Bounds from concavity in the Hubbard model on a chain with pentagons and five sites per cell at n = 6/5

Spin-½ electrons move on an infinite one-dimensional lattice with sites A, B, C, D and E in each cell. Each cell's bonds, with the far end's cell offset in brackets, are of four types:
  α: A–B, B–A(1)
  β: A–D
  γ: A–E, A–C(1)
  δ: C–E
Coordination numbers are 5 for A, 2 for B, C and E, and 1 for D.

  H = −Σ_bonds t T_ij + Σ_sites U d_i,

with T_ij = Σ_σ (c†_iσ c_jσ + h.c.), n_i = n_i↑ + n_i↓ and d_i = n_i↑ n_i↓. Here t = 1 and U = 16. There are n = 6/5 electrons per site, or 6 per cell, and e is the ground-state energy per site. What do energy bounds at other values of U prove about w = ⟨∂H/∂U⟩ per site, in any ground state at U = 16?

Bounds on e and w are rounded outwards (lower ones down, upper ones up). Gaps come from the printed numbers.

Here w = 0.2⟨d_i on A⟩ + 0.2⟨d_i on B⟩ + 0.4⟨d_i on C and E⟩ + 0.2⟨d_i on D⟩, averaged over equivalent terms. The ground state at U = 16 is a trial state at any other U, so e(U) ≤ e(16) + (U − 16)w. A lower bound at a larger U therefore limits w from below, and one at a smaller U from above.

Lower bounds come from Anderson's argument. In a symmetry-averaged state equivalent terms have equal means, so one cell of H − μ Σ n_i has the same mean as any cluster operator h with the same total coefficient for each type of term. That mean is at least the lowest level of h over all particle numbers, or the sum of these if several clusters share h. The equivalent sites are C ~ E. The coefficients are optimized on the sites A0 B0 D0 C1 (I) and A0 B0 C1 E1 (II), and then on A0 B0 D0 A1 C1 D1 E1, in 0.7 s a point. Sites are named by position, so B1 is site B of cell 1. Upper bounds are from matrix-product states of bond dimension up to 56. The gap between the two is given relative to the energy that the upper bound gains over uncorrelated sites, filled at random so as to minimize just the on-site terms.

At U = 16, with sites numbered from 1 as listed, the coefficients on four sites, at μ = 13.98, round to
  h on I = −1.06 T_12 − T_13 − 0.83 T_14 + 8.6 d_1 + 8.64 d_2 + 5.96 d_4 + 16 d_3 − 7.53 n_1 − 7.53 n_2 − 4.95 n_4 − 13.98 n_3.
  h on II = −0.94 T_12 − 1.17 T_13 − T_34 + 7.4 d_1 + 7.36 d_2 + 17.94 d_3 + 8.1 d_4 − 6.45 n_1 − 6.45 n_2 − 15.73 n_3 − 7.28 n_4.
With 0, 1, 2, … electrons the lowest levels are about 0.00, −14.14, −22.91, −29.93, −34.795, −34.800, −33.80, −31.79, −28.78 on I; 0.00, −15.99, −23.77, −30.93, −36.866, −36.866, −36.16, −34.32, −31.02 on II. The proved minima give e ≥ [−34.7998 − 36.8659 + 13.98 × 6]/5 ≥ 2.442. A separate certificate, not shown, has less rounded coefficients, and its own minima over all particle numbers give 2.443.

At U = 32, the coefficients on four sites, at μ = 29.59, round to
  h on I = −T_12 − T_13 − 0.82 T_14 + 16.55 d_1 + 16.06 d_2 + 12.02 d_4 + 32 d_3 − 15.29 n_1 − 14.83 n_2 − 10.79 n_4 − 29.59 n_3.
  h on II = −T_12 − 1.18 T_13 − T_34 + 15.45 d_1 + 15.94 d_2 + 34.15 d_3 + 17.83 d_4 − 14.3 n_1 − 14.76 n_2 − 31.49 n_3 − 16.9 n_4.
The levels are about 0.00, −29.66, −45.89, −60.18, −70.909, −70.912, −69.72, −67.63, −64.37 on I; 0.00, −31.64, −48.65, −64.20, −77.961, −77.963, −77.22, −75.21, −71.53 on II. The proved minima give e ≥ [−70.9118 − 77.9630 + 29.59 × 6]/5 ≥ 5.733.

The table's other lower bounds, including all those on 7 sites, come from separate certificates that are not shown. Unless stated otherwise, what follows uses the better lower bound in each row.
U | lower bound, 4 sites | lower bound, 7 sites | upper bound | uncorrelated sites | gap
0 | −1.522 | −1.401 | – | – | –
4 | −0.285 | −0.192 | – | – | –
8 | 0.695 | 0.790 | 0.945 | 1.600 | 24%
12 | 1.588 | 1.682 | – | – | –
16 | 2.443 | 2.533 | 2.635 | 3.200 | 18%
24 | 4.102 | 4.187 | – | – | –
32 | 5.733 | 5.815 | 5.883 | 6.400 | 13%
48 | 8.965 | 9.042 | – | – | –
64 | 12.181 | 12.256 | – | – | –

The chords from U = 16 are:
  to 0: w ≤ (2.635 + 1.401)/16 ≤ 0.253
  to 4: w ≤ (2.635 + 0.192)/12 ≤ 0.236
  to 8: w ≤ (2.635 − 0.790)/8 ≤ 0.231
  to 12: w ≤ (2.635 − 1.682)/4 ≤ 0.239
  to 24: w ≥ (4.187 − 2.635)/8 ≥ 0.194
  to 32: w ≥ (5.815 − 2.635)/16 ≥ 0.198
  to 48: w ≥ (9.042 − 2.635)/32 ≥ 0.200
  to 64: w ≥ (12.256 − 2.635)/48 ≥ 0.200
So 0.200 ≤ w ≤ 0.231, from U = 64 and 8. The trial state has 0.206 (uncertified). With four sites the range is 0.198 to 0.243. The short chord to 24 is not the best, and over so small a step the gap 0.102 amounts to 0.013 in w.

At U = 8 the best chords go to 32 and 4: w ≥ (5.815 − 0.945)/24 ≥ 0.202 and w ≤ (0.945 + 0.192)/4 ≤ 0.285, against 0.221 in the trial state.
At U = 32 the best chords go to 64 and 16: w ≥ (12.256 − 5.883)/32 ≥ 0.199 and w ≤ (5.883 − 2.533)/16 ≤ 0.210, against 0.202 in the trial state.
These two ranges overlap, so they do not prove that w changes at all. Concavity also fills in the table: e(20) is at least the average of 2.533 and 4.187, so at least 3.360, and at most 2.635 + 4 × (0.231) ≤ 3.559.